Replacing the long-range repulsion in a C₁₂H₁₀ non-Kekulé diradical with one square and one hexagon by a short-range lower bound

The molecule is C₁₂H₁₀, with the SMILES [CH2]C([CH2])=Cc1ccc2c(c1)C=C2. Its 12 carbons, numbered in that order, have one π orbital each, and the 13 bonds are 1–2–3, 4–5–…–10, 11–12, 2–4, 5–10, 8–12 and 9–11. The Hamiltonian is H = −t Σ hᵢⱼ + U Σ nᵢ↑nᵢ↓ + Σ Vᵢⱼ(nᵢ − 1)(nⱼ − 1), where hᵢⱼ = Σσ (c†ᵢσ cⱼσ + h.c.) hops along a bond. Here t = 2.4 eV and U = 11.26 eV. The geometry is idealized as flat, with bonds of 1.4 Å, regular rings, radial bonds from the rings and 120° angles in the chains; 1–2–4–5 and 2–4–5–10 are trans. The last sum has each pair of atoms once. At r Å apart, Vᵢⱼ is Ohno's form U/√(1 + (Ur/14.4)²) rounded to 0.01 eV, which at the shortest distances gives 7.59 eV at 1.40 Å, 6.11 eV at 1.98 Å and 5.25 eV at 2.425 Å.

E₀ is the lowest energy of this finite Pariser–Parr–Pople model with 12 π electrons. How much of the repulsion can a short-range model keep, while staying below it as an operator?

Bounds are rounded outwards (lower ones down, upper ones up), and the uniform repulsion W is rounded down. Errors come from the printed numbers.

Up to one-body terms the repulsion is ½Σᵢⱼ Vᵢⱼnᵢnⱼ, with Vᵢᵢ = U. Some of its rows are:
atom 1: 11.26, 7.59, 5.25, 5.25, 3.67, 3.28, 2.51, 2.20, 2.31, 2.87, 1.89, 1.83
atom 2: 7.59, 11.26, 7.59, 7.59, 5.25, 4.68, 3.28, 2.77, 2.87, 3.67, 2.26, 2.20
atom 3: 5.25, 7.59, 11.26, 5.25, 4.68, 5.25, 3.67, 2.87, 2.77, 3.28, 2.20, 2.26
atom 4: 5.25, 7.59, 5.25, 11.26, 7.59, 5.25, 3.67, 3.28, 3.67, 5.25, 2.75, 2.57
atom 5: 3.67, 5.25, 4.68, 7.59, 11.26, 7.59, 5.25, 4.68, 5.25, 7.59, 3.57, 3.37
atom 6: 3.28, 4.68, 5.25, 5.25, 7.59, 11.26, 7.59, 5.25, 4.68, 5.25, 3.37, 3.57

Put xᵢ = nᵢ − 1, so that Σxᵢ = 0; all eigenvalues below are on such neutral vectors. If V − W is positive semidefinite on them, dropping ½x·(V − W)x can only lower the energy. This is Onsager's argument, and it leaves the repulsion W and a one-body potential. The simpler model's ground state, tried in the full H, also gives an upper bound. A uniform on-site W can be as large as V's least eigenvalue, 1.647 eV, whose charge pattern is (0.01, −0.08, −0.00007, 0.14, −0.37, 0.30, −0.32, 0.47, −0.46, 0.32, 0.24, −0.24). With W = 1.64 eV, the dropped term's mean in H's numerical ground state is spread over V's eigenvectors as follows.

eigenvalue v | ⟨x²⟩ along it | ½(v − 1.64)⟨x²⟩
1.647 | 0.7684 | 0.003
2.076 | 0.5811 | 0.127
2.412 | 0.5351 | 0.207
2.792 | 0.5420 | 0.312
3.797 | 0.4798 | 0.517
4.540 | 0.3183 | 0.462
5.780 | 0.2381 | 0.493
5.976 | 0.2247 | 0.487
9.818 | 0.1884 | 0.770
11.853 | 0.1202 | 0.614
22.394 | 0.0539 | 0.559

A small semidefinite program then chooses, for each of three ranges, a W that is positive semidefinite on neutral vectors and makes that mean nearly least, and V − W ⪰ 0 is checked exactly after rounding. The longest-ranged W is not shown. The table has each entry where some W isn't 0.

atom or pair | V | W on-site | W up to one bond
1 | 11.26 | 6.04 | 5.47
2 | 11.26 | 0.59 | 5.29
3 | 11.26 | 5.02 | 4.70
4 | 11.26 | 3.62 | 3.59
5 | 11.26 | 0.59 | 3.16
6 | 11.26 | 1.70 | 4.03
7 | 11.26 | 2.85 | 4.89
8 | 11.26 | 0.34 | 3.80
9 | 11.26 | 0.62 | 3.82
10 | 11.26 | 3.11 | 4.43
11 | 11.26 | 2.50 | 4.98
12 | 11.26 | 2.95 | 4.62
1–2 | 7.59 | 0 | 2.20
2–3 | 7.59 | 0 | 1.88
2–4 | 7.59 | 0 | 1.44
4–5 | 7.59 | 0 | 0.68
5–6 | 7.59 | 0 | 0.97
5–10 | 7.59 | 0 | 1.04
6–7 | 7.59 | 0 | 1.60
7–8 | 7.59 | 0 | 1.40
8–9 | 7.59 | 0 | 0.85
8–12 | 7.59 | 0 | 1.06
9–10 | 7.59 | 0 | 1.32
9–11 | 7.59 | 0 | 1.10
11–12 | 7.59 | 0 | 1.66

Each interacting model's energy is certified by Barta's inequality in Lieb's cone of spin-reflection-positive states, in about 5.5 s. The best determinant found, with Sᶻ = 1, gives −23.904 eV, which is 1.309 eV above the last row's upper bound. Errors are measured from that bound, as shares of this correlation energy.

W | largest eigenvalue of V − W | dropped term's mean in H's state | Σ⟨nᵢ↑nᵢ↓⟩ in the simpler model | E₀ ≥ | E₀ ≤ | lower bound's error
none (Hartree) | 22.39 | 7.872 | degenerate | −35.036 | – | 750%
uniform on-site | 20.75 | 4.551 | 2.49 | −30.703 | −23.848 | 419%
on-site | 19.92 | 3.494 | 2.32 | −29.364 | −24.279 | 317%
up to one bond | 15.04 | 1.717 | 2.20 | −27.127 | −24.954 | 146%
up to two bonds | 6.58 | 0.698 | 2.08 | −25.954 | −25.163 | 57%
all of V | 0.00 | 0.000 | 2.03 | −25.214 | −25.213 | –

Cutting V off in the fluctuations x, while keeping the one-body potential, isn't safe. Taking U alone or U and the bonds' Vᵢⱼ as W leaves least eigenvalues of −9.61 and −11.94 eV in V − W, and gives energies of about −14.843 and −37.435 eV, the first of which is above E₀.